Random isotopes in a harmonic Cairo pentagonal lattice: the zero-point energy

Atoms of mass 1 on the infinite Cairo pentagonal lattice have one displacement x each. An A site (1/3 of all) has 4 AB bonds, and a B site has 2 AB bonds and 1 BB bond. A bond costs ½K(x_i − x_j)², with K = 2 (AB) and 1 (BB). Independently, with probability 3/4, each atom has its mass multiplied by 1/4.
Bound the quantum ground-state energy per atom, e, with ħ = 1.

Bounds and ranges, including those in percent, are rounded outwards (lower ends down, upper ends up). Gaps and other percentages come from the printed bounds.

Let ξ = 1 or 4 be the factor on an atom's inverse mass, so that ξ_k = ⟨ξᵏ⟩ = 13/4, 49/4, 193/4, 769/4. With D the force-constant matrix in mass-weighted coordinates, e = ½ tr √D per atom. This is 1.15638 to 1.15643 if every ξ = 1, and 2.31276 to 2.31285 if every ξ = 4. It is jointly concave in the ξ's and, as a trace norm, jointly convex in their square roots. By Jensen's inequality, the uniform crystal with ξ = 13/4 gives e ≤ 2.0848, and that with ξ = 49/16 = ⟨√ξ⟩² gives e ≥ 2.0236. The latter is also the energy of two pure domains, up to rounding.

At most μ₀ = 1 mode per atom can have ω > 0. The moments μ_k = tr Dᵏ per atom are sums over closed walks on the atoms. Staying has the weight 8/m on A and 5/m on B, and stepping along a bond −K/m. Using one atom j times brings a factor ξ_j:
μ₁ = 6ξ₁ = 39/2
μ₂ = 38ξ₂ + (34/3)ξ₁² = 14045/24
μ₃ = 254ξ₃ + 218ξ₁ξ₂ = 167477/8
μ₄ = 1782ξ₄ + (5896/3)ξ₁ξ₃ + 930ξ₂² + 192ξ₁²ξ₂ = 19564307/24

Now 2e sums ω over the modes, and μ_k sums ω²ᵏ. By Hölder's inequality, e ≤ ½√(μ₀μ₁) ≤ 2.2080 and e ≥ ½√(μ₁³/μ₂) ≥ 1.7797. Polynomials that are nonnegative for ω ≥ 0 and have no odd power beyond ω, summed over the modes, do better:
(ω − 3)²(ω − 6)²(ω² + 18ω + 99) = ω⁶ − 108ω⁴ + 6075ω² − 26244ω + 32076 ≥ 0, so 52488e ≤ 32076μ₀ + 6075μ₁ − 108μ₂ + μ₃, or e ≤ 2.0628.
ω(ω − 4)²(ω − 6)²(31ω³ + 620ω² + 4444ω + 12000) = 31ω⁸ − 3368ω⁶ + 137968ω⁴ − 3200256ω² + 6912000ω ≥ 0, so 13824000e ≥ 3200256μ₁ − 137968μ₂ + 3368μ₃ − 31μ₄, or e ≥ 1.9460.

Such polynomials with n double roots need the moments up to μ_2n, and the best roots are Gauss nodes. The moments are exact, from an expansion in the fluctuations of ξ with the listed number of terms.
n | μ_2n/μ_(2n−1) | terms | e ≥ | e ≤ | gap/upper bound | seconds from n − 1 to n
2 | 38.9 | 154 | 1.9565 | 2.0622 | 5.1% | 0.002
3 | 41.7 | 749 | 1.9966 | 2.0382 | 2.0% | 0.003
4 | 42.7 | 3592 | 2.0132 | 2.0334 | 0.99% | 0.007
5 | 43.3 | 16327 | 2.0201 | 2.0310 | 0.54% | 0.03
6 | 43.6 | 72322 | 2.0229 | 2.0300 | 0.35% | 0.1
8 | 44.2 | 1360960 | 2.0258 | 2.0291 | 0.16% | 5
In all, 2.0258 ≤ e ≤ 2.0291.

The random mixture lies 0.1% to 0.3% above two pure domains, so zero-point motion strictly favours demixing. At other probabilities, with n = 7 or the domains for the lower bound:
probability | μ₁ | μ₂ | e ≥ | e ≤ | excess over domains
0.1 | 7.8 | 17123/150 | 1.2720 (domains) | 1.2756 | at most 0.29%
0.25 | 10.5 | 5165/24 | 1.4454 (domains) | 1.4514 | at most 0.41%
0.5 | 15 | 2363/6 | 1.7359 | 1.7420 | 0.07% to 0.43%
0.9 | 22.2 | 706.15 | 2.1971 (domains) | 2.2003 | at most 0.15%